Is there a gap in a qutrit chain with the moves 01 ↔ 10, 02 ↔ 20 and 12 ↔ 21?

Each site of an infinite chain has the states |0⟩, |1⟩, |2⟩, and H = Σhᵢ, where hᵢ acts on 2 consecutive sites as P₁ + P₂ + P₃ + (1/2)P₄, with orthogonal projectors on
P₁: |01⟩ − 3|10⟩
P₂: 2|02⟩ − |20⟩
P₃: |12⟩ − 2|21⟩
P₄: the span of |11⟩, |22⟩
Bound Δ, the infimum of the positive spectrum over all finite defects and domain walls between zero-energy states.

All bounds are rounded outwards (lower ones down, upper ones up). The percentage width comes from the printed bounds, as does the percentage after “at least”, which is rounded down.

The moves conserve the counts N(1) and N(2). Up to period 3, the repeating pattern on which no term acts is 0.

Upper bounds. H maps a finite defect in such patterns only to other shapes and positions of it, and any positive level among these is at least Δ (z is the Bloch phase per step, tried at ±1). A search of hundreds of defects for low levels gave these examples:
- …000 1 000… only hops, in steps of 1. On it 10H = 10 − 3z − 3z⁻¹. At z = 1 this is 2/5.
- …000 2 000… only hops, in steps of 1. On it 5H = 5 − 2z − 2z⁻¹. At z = 1 this is 1/5.
- …000 12 000… reaches more than 1000 shapes. Keeping 3, 10, 40, 200, 1000 of them, always adding the narrowest neighbour (widths up to 3, 6, 21, 101, 501), and minimizing ⟨H²⟩/⟨H⟩, which ignores zero modes, gives Δ ≤ 0.418, 0.116, 0.113, 0.113, 0.113, the last at z = 1.

On 3 sites, h₁+h₂ splits the strings on which it acts into connected classes:
001 010 100: [[1,−3,0], [−3,10,−3], [0,−3,9]]/10, eigenvalues 0, 7/10, 13/10
002 020 200: [[4,−2,0], [−2,5,−2], [0,−2,1]]/5, eigenvalues 0, 3/5, 7/5
011 101 110: [[6,−3,0], [−3,10,−3], [0,−3,14]]/10, characteristic polynomial (x − 1)(50x² − 100x + 33), eigenvalues (10 − √34)/10, 1, (10 + √34)/10
012 021 102 120 201 210: [[3,−4,−3,0,0,0], [−4,16,0,0,−4,0], [−3,0,17,−4,0,0], [0,0,−4,4,0,−4], [0,−4,0,0,3,−3], [0,0,0,−4,−3,17]]/10, characteristic polynomial x(x − 2)(50x² − 100x + 21)², eigenvalues 0, (10 − √58)/10 (×2), (10 + √58)/10 (×2), 2
022 202 220 (and 2 more with this spectrum): [[13,−4,0], [−4,10,−4], [0,−4,7]]/10, characteristic polynomial (x − 1)(100x² − 200x + 59), eigenvalues (10 − √41)/10, 1, (10 + √41)/10
111 (and 1 more with this spectrum): 1

Lower bounds. Let εₘ be the least nonzero level of m consecutive terms with open ends. Terms more than 1 apart commute, so their products are ≥ 0, and ‖h‖ ≤ 1. Squaring the block and adding its translates, as Knabe did, then gives Δ ≥ (mεₘ − 1)/(m − 1), which no length below makes positive. More flexibly, a semidefinite program makes Σᵢⱼhᵢhⱼ/(m − |i − j|) − γΣhᵢ/m + Y⊗1 − 1⊗Y ≥ 0 on the block, where Y acts on the excited states of m − 1 terms, within each class of strings that they connect. Over all translates Y cancels and only distant products are missing, so H² ≥ γH and Δ ≥ γ.
m | largest matrix | εₘ ≥ | in the class of | unknowns in Y | γ | seconds
2 | 6 | 0.2384 | 012 | 5 | fails (≈ −0.52) | 0.02
3 | 12 | 0.1178 | 0012 | 47 | fails (≈ −0.016) | 0.03
4 | 30 | 0.0888 | 00012 | 339 | 0.0726 | 0.2
5 | 90 | 0.0807 | 000012 | 2417 | 0.0999 | 3
6 | 210 | 0.0782 | 0000012 | – | not run | 0.1

What mattered at m = 4. Each version of that inequality is limited by a worst block state (uncertified), whose products at distance 0, 1, … add up to about the best γ, in units of its energy. With Y = 0 it has 4, 20, 47, 29% of its energy on successive terms, whereas Y forces equal shares.
version | % of its energy in the leading parts of h | products by distance | γ
Y = 0 | P₂: 60, P₃: 36, P₁: 4 | 1.000, −1.225, 0.025, 0.001 | none
no products beyond distance 1 | P₃: 41, P₁: 31, P₂: 28 | 1.000, −1.144 | none
full | P₃: 44, P₁: 35, P₂: 21 | 1.0000, −1.0682, 0.1215, 0.0193 | 0.0726

So 0.0999 ≤ Δ ≤ 0.113, a width of 12% of the upper bound. The level ε₆ ≤ 0.0783, with 1, 3, 9, 23, 41, 23% of its energy on successive terms, lies at least 21% below Δ: the ends put it inside the bulk gap.